Density-matrix bounds for H₂SiAlH as the Al–Si bond stretches, (6e, 7o)

The model geometry is Cs, with these bond lengths in Å: Al–Si 2.27; Al–H1 1.60; Si–H2, Si–H3 1.63. Angles: H2–Si–Al 56°, H1–Al–Si 156°. Dihedral: H2–Si–Al–H1 −50°. From there Al–Si is set to r = 2.27, 2.7, 3.3, 3.9, 4.5 and 5.7 Å, the pieces moving rigidly. At each point H is the Coulomb Hamiltonian of 6 electrons in the 7 natural orbitals of a ¹A′ CASSCF/def2-SVP solution, with 12 inner orbitals (9 a′, 3 a″) kept full. This finite model is defined by its integrals in double precision, and its lower bounds say nothing about the continuum.

Orbitals at 2.27 Å (Cs labels; main atomic weights; outer means beyond the valence shells):
1 (a′): σ(Al–H1); H1 1s 43%, Al 3p 24%, Al 3s 19%
2 (a′): mixed; Si 3s 53%, Si 3p 24%
3 (a′): σ(Al–Si); Si 3p 47%, Al 3p 25%
4 (a′): mixed; Si 3p 48%, Al 3s 23%
5 (a′): σ*(Al–H1); H1 1s 25%, Al 3p 24%, Si 3p 21%, non-valence 14%
6 (a′): partly outer
7 (a″): nonbonding; Al 3p 53%, H2/H3 1s 13%, non-valence 34%

E(r) is H's lowest singlet eigenvalue, in millihartree (mEh) from −532.341 hartree. The correlation energy will mean its depth below the restricted Hartree–Fock solution of H that is reached from Φ, the closed-shell determinant of these orbitals with most weight in that state. How do the lower bounds hold up along this path, and do MP2 or coupled cluster fall below them?

Energy bounds are rounded outwards (lower ones down, upper ones up), and MP2, CCSD and CCSD(T) energies towards E. The bounds' gaps, and the percentages that follow, come from the printed numbers, and are rounded up where marked ≤.

⟨H⟩ is linear in the one- and two-electron density matrices (the moments), so its minimum under conditions that every state obeys is a lower bound, here certified in interval arithmetic. The minimizing moments are called the optimum. With annihilators a, occupations n = a†a and their total N, ⟨B†B⟩ ≥ 0 for any linear combination B of monomials aa (D), a†a† (Q) or a†a (G). For aaa (T1) or a†aa (T2), the three-electron terms cancel in ⟨B†B + BB†⟩ ≥ 0. The moments are spin-invariant, and obey the sum rules ⟨X(N − 6)⟩ = ⟨XS_z⟩ = 0 for X = 1 or a†a.

Full CI gives the trial state Ψ (¹A′), which is numerically exact, so the gaps below are the lower bounds' own slack.
r | natural occupations | weight of Φ | correlation energy | E ≤
2.27 Å | 1.98 1.97 1.92 0.07 0.03 0.01 0.01 | 0.94 | 47.1 | −47.535
2.7 Å | 1.98 1.96 1.90 0.09 0.03 0.02 0.02 | 0.92 | 51.5 | −26.063
3.3 Å | 1.98 1.93 1.90 0.07 0.05 0.04 0.02 | 0.91 | 55.8 | −4.980
3.9 Å | 1.98 1.93 1.89 0.07 0.06 0.05 0.02 | 0.90 | 60.1 | −5.596
4.5 Å | 1.98 1.93 1.88 0.07 0.06 0.06 0.02 | 0.90 | 61.1 | −5.861
5.7 Å | 1.98 1.93 1.88 0.07 0.06 0.06 0.02 | 0.90 | 61.3 | −5.188

Lower bounds, with each gap as a share of the correlation energy:
r | DQ | DQG | DQG+T1 | DQG+T1+T2
2.27 Å | −99.8 (111%) | −51.46 (8.3%) | −48.626 (2.3%) | −47.597 (0.13%)
2.7 Å | −117.0 (177%) | −31.82 (11%) | −28.15 (4.1%) | −26.183 (0.23%)
3.3 Å | −147.6 (256%) | −8.83 (6.9%) | −6.141 (2.1%) | −5.020 (0.072%)
3.9 Å | −183.4 (296%) | −7.332 (2.9%) | −6.075 (0.80%) | −5.604 (0.013%)
4.5 Å | −209 (332%) | −7.042 (1.9%) | −6.158 (0.49%) | −5.864 (0.0049%)
5.7 Å | −244 (390%) | −6.127 (1.5%) | −5.376 (0.31%) | −5.190 (≤ 0.0033%)
mean seconds | 0.2 | 0.3 | 0.6 | 3.7

Next is the DQG optimum, uncertified. An eigenvalue is the least value of a condition's mean square over B with coefficients of norm 1 (– if above −10⁻⁵).
r | DQG gap | largest difference from Ψ's occupations | T1 eigenvalue | T2 eigenvalue | gap closed by T1
2.27 Å | 3.925 | 0.0068 | −0.0053 | −0.0082 | 72%
2.7 Å | 5.757 | 0.012 | −0.010 | −0.012 | 64%
3.3 Å | 3.85 | 0.0094 | −0.0086 | −0.014 | 70%
3.9 Å | 1.736 | 0.0042 | −0.014 | −0.022 | 72%
4.5 Å | 1.181 | 0.0033 | −0.023 | −0.035 | 75%
5.7 Å | 0.939 | 0.0029 | −0.031 | −0.045 | 80%

At 2.27 Å, Ψ has the leading weights |2220000⟩ 0.938, |2202000⟩ 0.026, |2200002⟩ 0.0041 (digits are occupations of that point's natural orbitals, in order). The DQG optimum violates T1, for example on orbitals 1 [σ(Al–H1)], 2 [mixed], 3 [σ(Al–Si)] and 5 [σ*(Al–H1)]. Take B₁ = a₅↑a₃↑a₂↑ and B₂ = a₅↑a₂↑a₁↑ (braces are anticommutators).
rounded mean of | Ψ | DQG
{B₁†, B₁} = n₂↑n₃↑n₅↑ + (1−n₂↑)(1−n₃↑)(1−n₅↑) = 1 − n₂↑ − n₃↑ − n₅↑ + n₂↑n₃↑ + n₂↑n₅↑ + n₃↑n₅↑ | 0.0058 | 0.0036
{B₂†, B₂} = n₁↑n₂↑n₅↑ + (1−n₁↑)(1−n₂↑)(1−n₅↑) | 0.0025 | 0.0016
{B₁†, B₂} = −[n₂↑n₅↑ − (1−n₂↑)(1−n₅↑)]a†₃↑a₁↑ = (1 − n₂↑ − n₅↑)a†₃↑a₁↑ | −0.0010 | −0.0035
In the last column the cross term's size exceeds the Cauchy–Schwarz limit √(0.0036×0.0016) = 0.0024. For B = B₁ + B₂, ⟨B†B + BB†⟩ = 0.0036 + 0.0016 − 2×0.0035 = −0.0018, against 0.0063 in Ψ. Alone, this 2×2 block gives E ≥ −51.44, closing 0.5% of the gap.

That optimum also violates T2, for example on orbitals 1 [σ(Al–H1)], 2 [mixed] and 3 [σ(Al–Si)]. Take B₁ = a†₂↓a₃↑a₁↑, B₂ = a†₃↓a₃↑a₁↑ and B₃ = a†₁↓a₃↑a₁↑.
rounded mean of | Ψ | DQG
{B₁†, B₁} = n₁↑(1−n₂↓)n₃↑ + (1−n₁↑)n₂↓(1−n₃↑) = n₂↓ − n₁↑n₂↓ + n₁↑n₃↑ − n₂↓n₃↑ | 0.0084 | 0.0060
{B₂†, B₂} = n₁↑n₃↑(1−n₃↓) + (1−n₁↑)(1−n₃↑)n₃↓ | 0.0044 | 0.0052
{B₃†, B₃} = n₁↑(1−n₁↓)n₃↑ + (1−n₁↑)n₁↓(1−n₃↑) | 0.0029 | 0.0018
{B₁†, B₂} = −[n₁↑n₃↑ − (1−n₁↑)(1−n₃↑)]a†₃↓a₂↓ = (1 − n₁↑ − n₃↑)a†₃↓a₂↓ | 0.0011 | 0.0014
{B₁†, B₃} = −[n₁↑n₃↑ − (1−n₁↑)(1−n₃↑)]a†₁↓a₂↓ = (1 − n₁↑ − n₃↑)a†₁↓a₂↓ | 0.0022 | 0.0023
{B₂†, B₃} = −[n₁↑n₃↑ − (1−n₁↑)(1−n₃↑)]a†₁↓a₃↓ = (1 − n₁↑ − n₃↑)a†₁↓a₃↓ | 0.0002 | −0.0027
For B = B₁ − B₂ − 2B₃, the last column gives ⟨B†B + BB†⟩ = 0.0060 + 0.0052 + 4×0.0018 − 2×0.0014 − 4×0.0023 − 4×0.0027 = −0.0044, against 0.0142 in Ψ. Alone, this 3×3 block gains next to nothing.

At 2.7 Å, where the DQG gap is largest in mEh, Ψ has the leading weights |2220000⟩ 0.921, |2202000⟩ 0.032, |2200020⟩ 0.0076. The DQG optimum violates T2, for example on orbitals 1 [σ(Al–H1)] and 3 [mixed]. Take B₁ = a†₃↓a₃↑a₁↑ and B₂ = a†₁↓a₃↑a₁↑.
rounded mean of | Ψ | DQG
{B₁†, B₁} = n₁↑n₃↑(1−n₃↓) + (1−n₁↑)(1−n₃↑)n₃↓ = n₃↓ + n₁↑n₃↑ − n₁↑n₃↓ − n₃↑n₃↓ | 0.0037 | 0.0052
{B₂†, B₂} = n₁↑(1−n₁↓)n₃↑ + (1−n₁↑)n₁↓(1−n₃↑) | 0.0014 | −0.0001
{B₁†, B₂} = −[n₁↑n₃↑ − (1−n₁↑)(1−n₃↑)]a†₁↓a₃↓ = (1 − n₁↑ − n₃↑)a†₁↓a₃↓ | 0.0002 | 0.0035
The last column's −0.0001 for B₂ is already impossible, and the cross term makes it worse. For B = B₁ − 2B₂, ⟨B†B + BB†⟩ = 0.0052 − 4×0.0001 − 4×0.0035 = −0.0092, against 0.0085 in Ψ. Alone, this 2×2 block gives E ≥ −31.71, closing 1.9% of the gap.

That optimum also violates T1, for example on orbitals 2 [on Si], 3, 4 [mixed] and 7 [σ*(Al–Si, Al–H1)]. Take B₁ = a₇↑a₃↑a₂↑ and B₂ = a₄↑a₃↑a₂↑.
rounded mean of | Ψ | DQG
{B₁†, B₁} = n₂↑n₃↑n₇↑ + (1−n₂↑)(1−n₃↑)(1−n₇↑) = 1 − n₂↑ − n₃↑ − n₇↑ + n₂↑n₃↑ + n₂↑n₇↑ + n₃↑n₇↑ | 0.0058 | 0.0074
{B₂†, B₂} = n₂↑n₃↑n₄↑ + (1−n₂↑)(1−n₃↑)(1−n₄↑) | 0.0025 | 0.0001
{B₁†, B₂} = [n₂↑n₃↑ − (1−n₂↑)(1−n₃↑)]a†₇↑a₄↑ = −(1 − n₂↑ − n₃↑)a†₇↑a₄↑ | −0.0029 | −0.0047
In the last column the cross term's size exceeds the Cauchy–Schwarz limit √(0.0074×0.0001) = 0.0009. For B = B₁ + 2B₂, ⟨B†B + BB†⟩ = 0.0074 + 4×0.0001 − 4×0.0047 = −0.0110, against 0.0042 in Ψ. Alone, this 2×2 block gives E ≥ −31.76, closing 1.0% of the gap.

At 5.7 Å, Ψ has the leading weights |2220000⟩ 0.897, |2022000⟩ 0.034, |2200200⟩ 0.029. The DQG optimum violates T1, for example on orbitals 3 [on Al], 4 [Si 3p] and 5, 6 [Al 3p]. Take B₁ = a₅↓a₅↑a₄↑, B₂ = a₆↓a₆↑a₄↑ and B₃ = a₄↑a₃↓a₃↑.
rounded mean of | Ψ | DQG
{B₁†, B₁} = n₄↑n₅↑n₅↓ + (1−n₄↑)(1−n₅↑)(1−n₅↓) = 1 − n₄↑ − n₅↑ − n₅↓ + n₄↑n₅↑ + n₄↑n₅↓ + n₅↑n₅↓ | 0.936 | 0.973
{B₂†, B₂} = n₄↑n₆↑n₆↓ + (1−n₄↑)(1−n₆↑)(1−n₆↓) | 0.936 | 0.965
{B₃†, B₃} = n₃↑n₃↓n₄↑ + (1−n₃↑)(1−n₃↓)(1−n₄↑) | 0.092 | 0.025
{B₁†, B₂} = [n₄↑ + (1−n₄↑)]a†₅↑a†₅↓a₆↓a₆↑ = a†₅↑a†₅↓a₆↓a₆↑ | 0.030 | 0.030
{B₁†, B₃} = [n₄↑ + (1−n₄↑)]a†₅↑a†₅↓a₃↓a₃↑ = a†₅↑a†₅↓a₃↓a₃↑ | −0.168 | −0.169
{B₂†, B₃} = [n₄↑ + (1−n₄↑)]a†₆↑a†₆↓a₃↓a₃↑ = a†₆↑a†₆↓a₃↓a₃↑ | −0.167 | −0.168
For B = B₁ + B₂ + 5B₃, the last column gives ⟨B†B + BB†⟩ = 0.973 + 0.965 + 25×0.025 + 2×0.030 − 10×0.169 − 10×0.168 = −0.747, against 0.882 in Ψ. Alone, this 3×3 block, the better of two tried, gives E ≥ −6.108, closing 2.0% of the gap.

MP2, CCSD (iterated from the CISD amplitudes) and CCSD(T) are floating-point values for the same H, on the restricted Hartree–Fock solution that Φ relaxes to.
r | HOMO–LUMO gap (hartree) | MP2 | CCSD | CCSD(T)
2.27 Å | 0.43 | −29.6 | −47.32 | −47.456
2.7 Å | 0.37 | −6.4 | −25.42 | −25.81
3.3 Å | 0.40 | 20.2 | −4.76 | −4.877
3.9 Å | 0.41 | 22.4 | −5.481 | −5.533
4.5 Å | 0.41 | 22.8 | −5.782 | −5.815
5.7 Å | 0.41 | 23.6 | −5.125 | −5.152
All the values shown lie above the upper bounds, and so above E.

One point's lower bound and another's upper bound enclose E(5.7 Å) − E(2.27 Å), which the trial energies put at 42.347.
conditions | at least | at most | width over that
DQG | −6.127 − (−47.535) = 41.408 | −5.188 − (−51.46) = 46.272 | 11%
DQG+T1 | −5.376 − (−47.535) = 42.159 | −5.188 − (−48.626) = 43.438 | 3.0%
DQG+T1+T2 | −5.190 − (−47.535) = 42.345 | −5.188 − (−47.597) = 42.409 | 0.15%
DQG proves that 2.27 Å is the lowest of these points in this orbital space, whereas DQ cannot rule out 2.7 Å, 3.3 Å, 3.9 Å, 4.5 Å or 5.7 Å.